A donor with three different masses

The masses along x, y and z are 1, 1.25 and 4. In effective atomic units H = ½p_x² + 0.4p_y² + 0.125p_z² − 1/r. Enclose E, the second level with even parity under x → −x, even parity under y → −y and odd parity under z → −z, in the 3D continuum.

Bounds are rounded outwards (lower ones down, upper ones up). Gaps and percentages come from the printed numbers.

Lowering every inverse mass to 0.25 leaves a Coulomb level with n = 3, so E ≥ −1/(2·0.25·3²) ≥ −0.2223.

To prove E ≥ ε, show that H − ε has at most one negative eigenvalue. For a share t of the kinetic energy, write H − ε = [t(p² + λ²)/2 − 1/r] + W. The bracket is diagonal in the Sturmians, which are Coulomb functions with the common exponent λ and ⟨1/r⟩ = 1. Its entries are tλn − 1, with n = radial nodes + ℓ + 1, so only the first few are negative. W is a sum of squares ‖Xψ‖². Projecting each Xψ on a few Sturmians can only lower it, and leaves a finite matrix (Bazley–Fox).

Take t = 0.25, λ = 1.15 and ε = −0.1654, so that W = 0.375p_x² + 0.275p_y² + 0.0000875. Drop the last term, which is positive. Let c₁ to c₈ be ψ's coefficients on (nℓ, abs(m)) = (2p, 0), (3p, 0), (4p, 0), (4f, 2), (4f, 0), (5p, 0), (5f, 2), (5f, 0). The bracket is nonnegative on all others, and on these it gives
  −0.425c₁² − 0.1375c₂² + 0.15c₃² + 0.15c₄² + 0.15c₅² + 0.4375c₆² + 0.4375c₇² + 0.4375c₈².
Projected on n ≤ 4, the term in p_x² adds
  0.1643(c₁ + (3/8)c₂ − (√10/10)c₃ − (√6/2)c₄ + (3√10/10)c₅ − (3√5/40)c₆ − (√3/4)c₇ + (3√5/20)c₈)²
  + 0.1617(c₂ − (√5/5)c₆ − (2√3/3)c₇ + (2√5/5)c₈)².
The term in p_y² adds
  0.1205(c₁ + (3/8)c₂ − (√10/10)c₃ + (√6/2)c₄ + (3√10/10)c₅ − (3√5/40)c₆ + (√3/4)c₇ + (3√5/20)c₈)²
  + 0.1186(c₂ − (√5/5)c₆ + (2√3/3)c₇ + (2√5/5)c₈)².
The sum has the diagonal −0.140, 0.183, 0.178, 0.577, 0.406, 0.502, 0.865, 0.694. Eliminating c₈ down to c₁ gives the pivots 0.694, 0.861, 0.478, 0.393, 0.545, 0.160, 0.037, −0.342. With only one negative pivot, E ≥ −0.1654.

Now every square is projected on n ≤ N + 1 and ℓ ≤ max ℓ + 1. The upper bound is Rayleigh–Ritz's on n ≤ N, with its own λ, and both are checked in interval arithmetic.
N | max ℓ | functions | λ | t | lower | upper | gap/binding | seconds, given λ
3 | 2 | 2 | 1.1 | 0.25 | −0.158 | −0.108 | 0.38 | 0.05
4 | 3 | 5 | 1.1 | 0.24 | −0.153 | −0.114 | 0.30 | 0.07
6 | 5 | 14 | 1.1 | 0.22 | −0.1350 | −0.1278 | 0.055 | 0.08
8 | 7 | 30 | 1.5 | 0.11 | −0.13155 | −0.13004 | 0.012 | 0.09
11 | 10 | 70 | 1.5 | 0.11 | −0.130638 | −0.130522 | 8.9e-4 | 0.1
15 | 11 | 154 | 1.5 | 0.11 | −0.130579 | −0.1305619 | 1.3e-4 | 0.2
21 | 13 | 336 | 2 | 0.065 | −0.13056539 | −0.13056431 | 8.3e-6 | 0.4
29 | 16 | 672 | 2.5 | 0.041 | −0.130564652 | −0.130564563 | 6.8e-7 | 2
The binding energy obeys 0.130564563 ≤ −E ≤ 0.130564652, and relative gaps use its lower end. The earlier lower bounds fall short of the best upper one by 70% (heaviest mass) and 27% (the worked projection).

At N = 15 and ε = −0.130579, W = 0.445p_x² + 0.345p_y² + 0.07p_z² + 0.006829. Without the term in p_x², the bound is −0.205; without p_y², the bound is −0.194; without p_z², the bound is −0.204.

Keeping only the lowest angular momenta, at N = 15 and the same λ, with t searched afresh:
max ℓ | its weight in ψ at N = 29 (uncertified) | lower | upper
1 | 0.9073 | −0.168 | −0.108
3 | 0.0816 | −0.1362 | −0.1266
5 | 0.0098 | −0.13120 | −0.12999
7 | 0.0011 | −0.130638 | −0.130495
9 | 1.1e-4 | −0.130584 | −0.1305555

The best Ritz function's moments (uncertified) are ⟨1/r⟩ ≈ 0.261, ⟨x²⟩ ≈ 8.36, ⟨y²⟩ ≈ 7.46, ⟨z²⟩ ≈ 16.2, ⟨p_x²⟩ ≈ 0.0596, ⟨p_y²⟩ ≈ 0.0699 and ⟨p_z²⟩ ≈ 0.583.

Other levels, bounded the same way:
sector | level | lower | upper | level − E ≥ | ≤
even in x, even in y, even in z | 1 | −0.81300 | −0.81290 | −0.68244 | −0.68233
even in x, odd in y, even in z | 1 | −0.18100 | −0.18099 | −0.05044 | −0.05042
even in x, odd in y, odd in z | 1 | −0.10315 | −0.10314 | 0.02741 | 0.02743
even in x, even in y, odd in z | 1 | −0.27949 | −0.27947 | −0.14893 | −0.14890

Varying the mass along z:
mass along z | binding at least | at most
1.2 | 0.06479 | 0.06480
2.8 | 0.10667 | 0.10669
4 | 0.13056 | 0.13057
5.6 | 0.15702 | 0.15704